Frustrating spins 1/2 on a centred wheel with 7 spokes

All 8 sites have spin s = 1/2. H = Σ J Sᵢ·Sⱼ over 14 bonds:
J = 3 on 4–5, 6–7
J = 1 on 1–8, 2–8, 3–8, 4–8, 7–8
J = x on 1–2, 1–7, 2–3, 3–4, 5–6, 5–8, 6–8
As x rises from 0, bound the first point x* at which the ground state's total spin changes.

Bounds are rounded outwards (lower ones down, upper ones up), and the intercepts and slopes of the states' lines are rounded up. Percentages come from the printed bounds.

Write H = A + xB. For x ≤ 0, Lieb–Mattis applies to the sublattices {1,2,3,4,7} and {5,6,8}, of spins 5×1/2 = 5/2 and 3×1/2 = 3/2, so S = 1. Let E be the lowest energy with S = 1, and F that of the other 4 sectors. Certified diagonalization (<0.1 s) gives, at x = 0:
S | multiplets | energy ≥ | slope ⟨B⟩ ≤
0 | 14 | −5.355 | −0.667
1 | 28 | −5.842 | 0.797
2 | 20 | −4.028 | 0.974
3 | 7 | −0.875 | 1.556
4 | 1 | 2.749 | 1.751

Split B into solvable pieces, with S(…) summing spins:
  S₁·S(2,7) ≥ −(1/2)×(1 + 1) = −1; likewise S₃·S(2,4)
  0.5 S(5,6,8)² ≥ 0.5×(1/2)×(3/2) = 0.375
Subtract the squares' s(s+1) terms, 1.5×0.75 = 1.125. So B ≥ −2×1 + 0.375 − 1.125 = −2.75. By Weyl, F ≥ −5.355 − 2.75x while E's state at x = 0 gives E ≤ −5.841 + 0.797x, so x* ≥ 0.486/3.547 ≥ 0.137.

E and F are concave, so they lie above their chords and below their states' lines ⟨A⟩ + x⟨B⟩. The spin holds while one of E's lines is under F's chords, and has changed once one of F's lines is under E's chords. A coarse scan first finds the spin changed at x = 0.5, so start there.
x = 0.5: E ≥ −5.534 with line −5.742 + 0.418x, and F ≥ −5.777 (S = 0) with line −5.26 − 1.031x.
  −5.742 + 0.418x minus F's chord is −0.387 at 0 and 0.244 at 0.5, so x* ≥ 0.5×0.387/0.631 ≥ 0.306.
  −5.26 − 1.031x minus E's chord is 0.582 at 0 and −0.2415 at 0.5, so x* ≤ 0.5×0.582/0.8235 ≤ 0.354.
x = 0.33: E ≥ −5.617 with line −5.801 + 0.561x, and F ≥ −5.613 (S = 0) with line −5.315 − 0.898x.
  [0, 0.33] is safe: at worst, at 0.33, −5.615 < −5.613.
  −5.801 + 0.561x minus F's chord is −0.00287 at 0.33 and 0.2565 at 0.5, so x* ≥ 0.33 + 0.17×0.00287/0.25937 ≥ 0.3318.
  −5.315 − 0.898x minus E's chord is 0.00566 at 0.33 and −0.23 at 0.5, so x* ≤ 0.33 + 0.17×0.00566/0.23566 ≤ 0.3341.
x = 0.335: E ≥ −5.6139 with line −5.8001 + 0.5561x, and F ≥ −5.6166 (S = 0) with line −5.3142 − 0.9025x.
  −5.8001 + 0.5561x minus F's chord is −0.003587 at 0.33 and 0.0027935 at 0.335, so x* ≥ 0.33 + 0.005×0.003587/0.0063805 ≥ 0.3328.
  −5.3142 − 0.9025x minus E's chord is 0.004975 at 0.33 and −0.0026375 at 0.335, so x* ≤ 0.33 + 0.005×0.004975/0.0076125 ≤ 0.3333.

So 0.3328 ≤ x* ≤ 0.3333. The width is 0.15% of the lower end, and Weyl's bound reached 41% of that end. To first order in x, S = 0 would cross at (−5.355 + 5.842)/(0.797 + 0.667) ≈ 0.333. Classical spins start to cant near 0.197. Further diagonalization finds a ground state with S = 0 at x = 0.334, 0.5, 1, 1.5, 2, 3, 5 and 10.